Ground-state positivity for a cluster–Ising model on a graph of five sites and five bonds

Each site has a spin ½ with Pauli matrices X, Y, Z, and a string is a product of these. Without a trial state, bound ⟨O⟩ from below in every ground state, for
  (a) H = −X₁Z₂ − Z₁X₂Z₃Z₄ − Z₂X₃Z₄ − Z₂Z₃X₄Z₅ − Z₄X₅ − Z₁Z₂ − Z₂Z₃ − Z₂Z₄ − Z₃Z₄ − Z₄Z₅
    O = Z₁Z₂
  (b) H = −X₁Z₂ − Z₁X₂Z₃Z₄ − Z₂X₃Z₄ − Z₂Z₃X₄Z₅ − Z₄X₅ − 3Z₁Z₂ − 2Z₂Z₃ − 2Z₂Z₄ − 2Z₃Z₄ − 3Z₄Z₅
    O = Z₂X₃Z₄
  (c) H = −X₁Z₂ − Z₁X₂Z₃Z₄ − Z₂X₃Z₄ − Z₂Z₃X₄Z₅ − Z₄X₅ + Z₁Z₂ + 3Z₂Z₃ + Z₂Z₄ + 3Z₃Z₄ + Z₄Z₅
    O = Z₂X₃Z₄
  (d) H = −2X₁Z₂ − 2Z₁X₂Z₃Z₄ − Z₂X₃Z₄ − 2Z₂Z₃X₄Z₅ − 2Z₄X₅ − 2X₁X₂ − 2X₂X₃ − 4X₂X₄ − 2X₃X₄ − 2X₄X₅
    O = Z₂Z₃X₄Z₅

Lower bounds are rounded down. Percentages come from the rounded numbers as printed.

(a) No operator A can lower a ground state's energy E₀, so ⟨A†[H, A]⟩ = ⟨A†(H − E₀)A⟩ ≥ 0. Write Re for the Hermitian part. A commutator with H has mean 0 in any eigenstate. Take
  A₁ = 6Y₁ − 18iX₁Z₂ − iZ₁Z₂ + iX₁X₂Z₃Z₄
    [H, A₁] = −12iZ₁Z₂ − 32Y₁ + 4Y₂Z₃Z₄ + 12iX₁X₂Z₃Z₄ + 12iX₁Z₂ + 2X₁Y₂Z₄ + 2X₁Y₂Z₃
    Re(A₁†[H, A₁]) = −384 + 44X₁Z₂ + 48Y₁Y₂Z₃Z₄ + 44Z₁X₂Z₃Z₄ + 648Z₁Z₂ + 2Z₂Z₃ + 2Z₂Z₄ + 72X₁X₂Z₃Z₄ + 36X₂Z₄ + 36X₂Z₃
  i[H, Y₁]/2 = Z₁Z₂ − X₁X₂Z₃Z₄ − X₁Z₂, whose mean is 0
  i[H, Y₂Z₃Z₄]/2 = −X₁X₂Z₃Z₄ + Z₁Z₂ − Z₁X₂Z₃Z₄ − X₂Z₄ − X₂Z₃, whose mean is 0
Let W = Re(A₁†[H, A₁]) + 36(i[H, Y₁]/2) + 36(i[H, Y₂Z₃Z₄]/2), and compare it with O term by term:
operator | coefficient in W | in 720·O
Z₁Z₂ | 648 + 36 + 36 = 720 | 720
X₁Z₂ | 44 + 36·(−1) = 8 | 0
Y₁Y₂Z₃Z₄ | 48 | 0
Z₁X₂Z₃Z₄ | 44 + 36·(−1) = 8 | 0
Z₂Z₃ | 2 | 0
Z₂Z₄ | 2 | 0
X₁X₂Z₃Z₄ | 72 + 36·(−1) + 36·(−1) = 0 | 0
X₂Z₄ | 36 + 36·(−1) = 0 | 0
X₂Z₃ | 36 + 36·(−1) = 0 | 0
1 | −384 | 0
So 720·O = W + 384 − 8X₁Z₂ − 48Y₁Y₂Z₃Z₄ − 8Z₁X₂Z₃Z₄ − 2Z₂Z₃ − 2Z₂Z₄. As ⟨W⟩ ≥ 0 and no string's mean exceeds 1 in size, ⟨O⟩ ≥ (384 − 8 − 48 − 8 − 2 − 2)/720 = 79/180 ≥ 0.4388.

Numerically (uncertified) the mean is 0.578, of which the bound proves 76%.

(b) Squares have nonnegative means in any state. Take
  A₁ = 4Z₃ − iZ₂Y₃Z₄
    [H, A₁] = 8iZ₂Y₃Z₄ − 2Z₃ + 4X₃Z₄ + 4Z₂X₃
    Re(A₁†[H, A₁]) = −16 + 34Z₂X₃Z₄ + 4Z₂Z₃ + 4Z₃Z₄
  A₂ = 3X₂ + iY₂X₃Z₄ + iY₂Z₃ − 2X₂Z₃Z₄
    A₂†A₂ = 15 − 6Z₂X₃Z₄ − 6Z₂Z₃ − 12Z₃Z₄ + 4Z₂Z₄
Let W = 3Re(A₁†[H, A₁]) + A₂†A₂:
operator | in W | in 96·O
Z₂X₃Z₄ | 3·34 − 6 = 96 | 96
Z₂Z₃ | 3·4 − 6 = 6 | 0
Z₃Z₄ | 3·4 − 12 = 0 | 0
Z₂Z₄ | 4 | 0
1 | 3·(−16) + 15 = −33 | 0
So 96·O = W + 33 − 6Z₂Z₃ − 4Z₂Z₄. Thus ⟨O⟩ ≥ (33 − 6 − 4)/96 = 23/96 ≥ 0.2395.

Numerically the mean is 0.256, of which the bound proves 94%.

(c) Take
  A₁ = 6Z₃ − iZ₂Y₃Z₄
    [H, A₁] = 12iZ₂Y₃Z₄ − 2Z₃ − 6X₃Z₄ − 6Z₂X₃
    Re(A₁†[H, A₁]) = −24 + 74Z₂X₃Z₄ − 6Z₂Z₃ − 6Z₃Z₄
Let W = 13Re(A₁†[H, A₁]):
operator | in W | in 962·O
Z₂X₃Z₄ | 13·74 = 962 | 962
Z₂Z₃ | 13·(−6) = −78 | 0
Z₃Z₄ | 13·(−6) = −78 | 0
1 | 13·(−24) = −312 | 0
So 962·O = W + 312 + 78Z₂Z₃ + 78Z₃Z₄. Thus ⟨O⟩ ≥ (312 − 78 − 78)/962 = 6/37 ≥ 0.1621.

Numerically the mean is 0.294, of which the bound proves 55%.

(d) Take
  A₁ = 5X₅ + iZ₂Z₃X₄Y₅
    [H, A₁] = −20iZ₂Z₃X₄Y₅ − 4X₅ − 4X₁Y₂Z₃X₄Y₅ − 8Y₂Z₃Y₅ − 4Z₂Y₃Y₅ + 4Z₂Z₃Z₅
    Re(A₁†[H, A₁]) = −40 + 104Z₂Z₃X₄Z₅ + 4X₁X₂ + 8X₂X₄ + 4X₃X₄ + 4X₄X₅
Let W = 7Re(A₁†[H, A₁]):
operator | in W | in 728·O
Z₂Z₃X₄Z₅ | 7·104 = 728 | 728
X₁X₂ | 7·4 = 28 | 0
X₂X₄ | 7·8 = 56 | 0
X₃X₄ | 7·4 = 28 | 0
X₄X₅ | 7·4 = 28 | 0
1 | 7·(−40) = −280 | 0
So 728·O = W + 280 − 28X₁X₂ − 56X₂X₄ − 28X₃X₄ − 28X₄X₅. Thus ⟨O⟩ ≥ (280 − 28 − 56 − 28 − 28)/728 = 5/26 ≥ 0.1923.

Numerically the mean is 0.342, of which the bound proves 56%.